Is there a gap in a weighted Motzkin chain?

Each site of an infinite chain has the states |0⟩, |u⟩, |d⟩, and H = Σhᵢ, where hᵢ acts on 2 consecutive sites as P₁ + P₂ + P₃ + P₄, with orthogonal projectors on
P₁: |0u⟩ − 2|u0⟩
P₂: |d0⟩ − 2|0d⟩
P₃: |00⟩ − 2|ud⟩
P₄: |du⟩
Bound Δ, the infimum of the positive spectrum over all finite defects and domain walls between zero-energy states.

All bounds are rounded outwards (lower ones down, upper ones up). The percentage width comes from the printed bounds, as does the percentage after “at least”, which is rounded down.

The moves conserve the count N(u) − N(d). Up to period 3, the repeating patterns on which no term acts are u and d.

Upper bounds. H maps a finite defect in such patterns only to other shapes and positions of it, and any positive level among these is at least Δ (z is the Bloch phase per step, tried at ±1). A search of hundreds of defects for low levels gave these examples:
- …ddd uuu… cannot move. On it H = 1.
- …uuu 0 uuu… only hops, in steps of 1. On it 5H = 5 − 2z − 2z⁻¹. At z = 1 this is 1/5.
- …ddd 00 uuu… reaches more than 1000 shapes. Keeping 3, 10, 40, 200, 1000 of them, always adding the narrowest neighbour (widths up to 3, 4, 6, 13, 27), and minimizing ⟨H²⟩/⟨H⟩, which ignores zero modes, gives Δ ≤ 0.880, 0.353, 0.165, 0.1583, 0.1583.

On 3 sites, h₁+h₂ splits the strings on which it acts into connected classes:
000 0ud u0d ud0: [[2,−2,0,−2], [−2,5,−2,0], [0,−2,8,−2], [−2,0,−2,5]]/5, eigenvalues 0, 1 (×2), 2
00u 0u0 u00 uud udu (and 1 more with this spectrum): [[2,−2,0,0,−2], [−2,5,−2,0,0], [0,−2,5,−2,0], [0,0,−2,4,0], [−2,0,0,0,9]]/5, characteristic polynomial (x − 1)(625x⁴ − 2500x³ + 3025x² − 1050x + 64), eigenvalues 0.0769, 0.445, 1, 1.55, …
0uu u0u uu0 (and 1 more with this spectrum): [[1,−2,0], [−2,5,−2], [0,−2,4]]/5, eigenvalues 0, 3/5, 7/5
0du d0u du0: [[9,−2,0], [−2,2,−2], [0,−2,9]]/5, eigenvalues 1/5, 9/5, 2
duu (and 1 more with this spectrum): 1

Lower bounds. Let εₘ be the least nonzero level of m consecutive terms with open ends. Terms more than 1 apart commute, so their products are ≥ 0, and ‖h‖ ≤ 1. Squaring the block and adding its translates, as Knabe did, then gives Δ ≥ (mεₘ − 1)/(m − 1), which no length below makes positive. More flexibly, a semidefinite program makes Σᵢⱼhᵢhⱼ/(m − |i − j|) − γΣhᵢ/m + Y⊗1 − 1⊗Y ≥ 0 on the block, where Y acts on the excited states of m − 1 terms, within each class of strings that they connect. Over all translates Y cancels and only distant products are missing, so H² ≥ γH and Δ ≥ γ.
m | largest matrix | εₘ ≥ | in the class of | unknowns in Y | γ | seconds
2 | 5 | 0.0769 | 00u | 4 | fails (≈ −0.84) | 0.03
3 | 12 | 0.0192 | 0000 | 50 | fails (≈ −0.093) | 0.04
4 | 30 | 0.0396 | 00000 | 371 | 0.0959 | 0.2
5 | 76 | 0.0578 | 000000 | 2625 | 0.1526 | 6
6 | 196 | 0.0757 | 0000000 | – | not run | 0.2

What mattered at m = 4. Each version of that inequality is limited by a worst block state (uncertified), whose products at distance 0, 1, … add up to about the best γ, in units of its energy.
version | % of its energy in the leading parts of h | products by distance | γ
Y = 0 | P₃: 49.0, P₄: 46.0, P₁: 2.5, P₂: 2.5 | 1.000, −1.231, ≈0, ≈0 | none
no products beyond distance 1 | P₄: 50, P₃: 40, P₁: 5, P₂: 5 | 1.000, −1.315 | none
full | P₄: 54, P₃: 40, P₁: 3, P₂: 3 | 1.0000, −1.2083, 0.2744, 0.0299 | 0.0959

So 0.1526 ≤ Δ ≤ 0.1583, a width of 3.6% of the upper bound. The level ε₆ ≤ 0.0758, with 4, 19, 27, 27, 19, 4% of its energy on successive terms, lies at least 50% below Δ: the ends put it inside the bulk gap.